A two-dimensional donor with Rashba and Dresselhaus couplings, in an in-plane Zeeman field

In effective atomic units, H = ½p² + ½σ_xp_y − 1.5σ_yp_x − 0.25σ_x − 1/r, with Pauli matrices σ. The Rashba and Dresselhaus constants are 1 and −0.5, with x along [110]. Enclose E, the second level with even parity under x → −x combined with σ_x, in the 2D continuum.

Bounds, including intermediate ones, are rounded outwards (lower ones down, upper ones up). Gaps and percentages come from the printed numbers.

Without the attraction, H₀ has the lowest band ½p² − √((½p_y − 0.25)² + (1.5p_x)²). At its minimum the spin makes an angle with the field whose cosine is 0.125, and the energy is E₀ = −1.5²/2 − 0.25²/4 = −73/64. Below, a label (m, spin) stands for its normalized projection on the mirror sector, so that m = 0 with ↑ has the spinor (|↑⟩ + |↓⟩)/√2.

Giving 0.15p² to the attraction puts its second level in this sector, n = 3/2, at −(2/9)/0.3. Then the band of H₀ − 0.15p² starts at −1.5²/1.4 − 0.7·0.25²/4 ≥ −1.6181. Together, E ≥ −2.3589.

To prove E ≥ ε, show that H − ε has at most one negative eigenvalue. For a share t of the kinetic energy, write H − ε = [t(p² + λ²)/2 − 1/r] + W. The bracket is diagonal in the Sturmians, which are Coulomb functions with the common exponent λ and ⟨1/r⟩ = 1. Its entries are tλn − 1, with n = radial nodes + |m| + ½, so only the first few are negative. If W ≥ 0, then W ≥ WP(PWP)⁻¹PW for any projector P (Aronszajn), and with P on a few Sturmians that leaves a finite matrix.

Now P takes all Sturmians with n ≤ N. The upper bound is Rayleigh–Ritz's in the same shells, with its own λ, and both are checked in interval arithmetic.
N | functions | λ | t | lower | upper | gap/binding | seconds, given λ
3/2 | 4 | 1.9 | 0.25 | −1.97 | −0.47 | 5.3 | 0.009
5/2 | 9 | 1.9 | 0.19 | −1.75 | −1.05 | 2.5 | 0.009
9/2 | 25 | 1.9 | 0.13 | −1.55 | −1.32 | 0.81 | 0.01
13/2 | 49 | 1.5 | 0.133 | −1.463 | −1.396 | 0.24 | 0.02
19/2 | 100 | 1.5 | 0.12 | −1.4303 | −1.4211 | 0.032 | 0.02
27/2 | 196 | 1.5 | 0.119 | −1.42546 | −1.42505 | 0.0014 | 0.08
39/2 | 400 | 1.5 | 0.119 | −1.4252564 | −1.4252536 | 9.8e-6 | 0.3
49/2 | 625 | 1.5 | 0.119 | −1.425255118 | −1.425255082 | 1.3e-7 | 0.9
The binding energy obeys 0.284630082 ≤ E₀ − E ≤ 0.284630118, and relative gaps use its lower end. The earlier lower bound falls short of the best upper one by 328% (shared kinetic energy).

Keeping only the lowest angular momenta, at N = 27/2 and the same λ, with t searched afresh:
max abs(m) | its weight in ψ at N = 49/2 (uncertified) | lower | upper
0 | 0.0883 | −2.6 | −0.47
1 | 0.2235 | −2.00 | −1.05
2 | 0.2330 | −1.74 | −1.24
3 | 0.1756 | −1.62 | −1.325
4 | 0.1381 | −1.54 | −1.367

The best Ritz function's moments (uncertified) are ⟨1/r⟩ ≈ 0.591, ⟨r⟩ ≈ 2.40, ⟨σ_xp_y⟩ ≈ −0.186, ⟨σ_yp_x⟩ ≈ 1.38 and ⟨σ_x⟩ ≈ 0.201.

Other levels, bounded the same way:
sector | level | lower | upper | level − E ≥ | ≤
odd mirror parity | 1 | −3.06830 | −3.06829 | −1.64305 | −1.64303
even mirror parity | 1 | −3.33570 | −3.33569 | −1.91045 | −1.91043

Varying the Zeeman field:
Zeeman field | E₀ | binding at least | at most
0 | −1.125 | 0.26934 | 0.26936
0.125 | −289/256 | 0.27602 | 0.27603
0.25 | −73/64 | 0.28463 | 0.28464
0.5 | −1.1875 | 0.30698 | 0.30699
1 | −1.375 | 0.36421 | 0.36422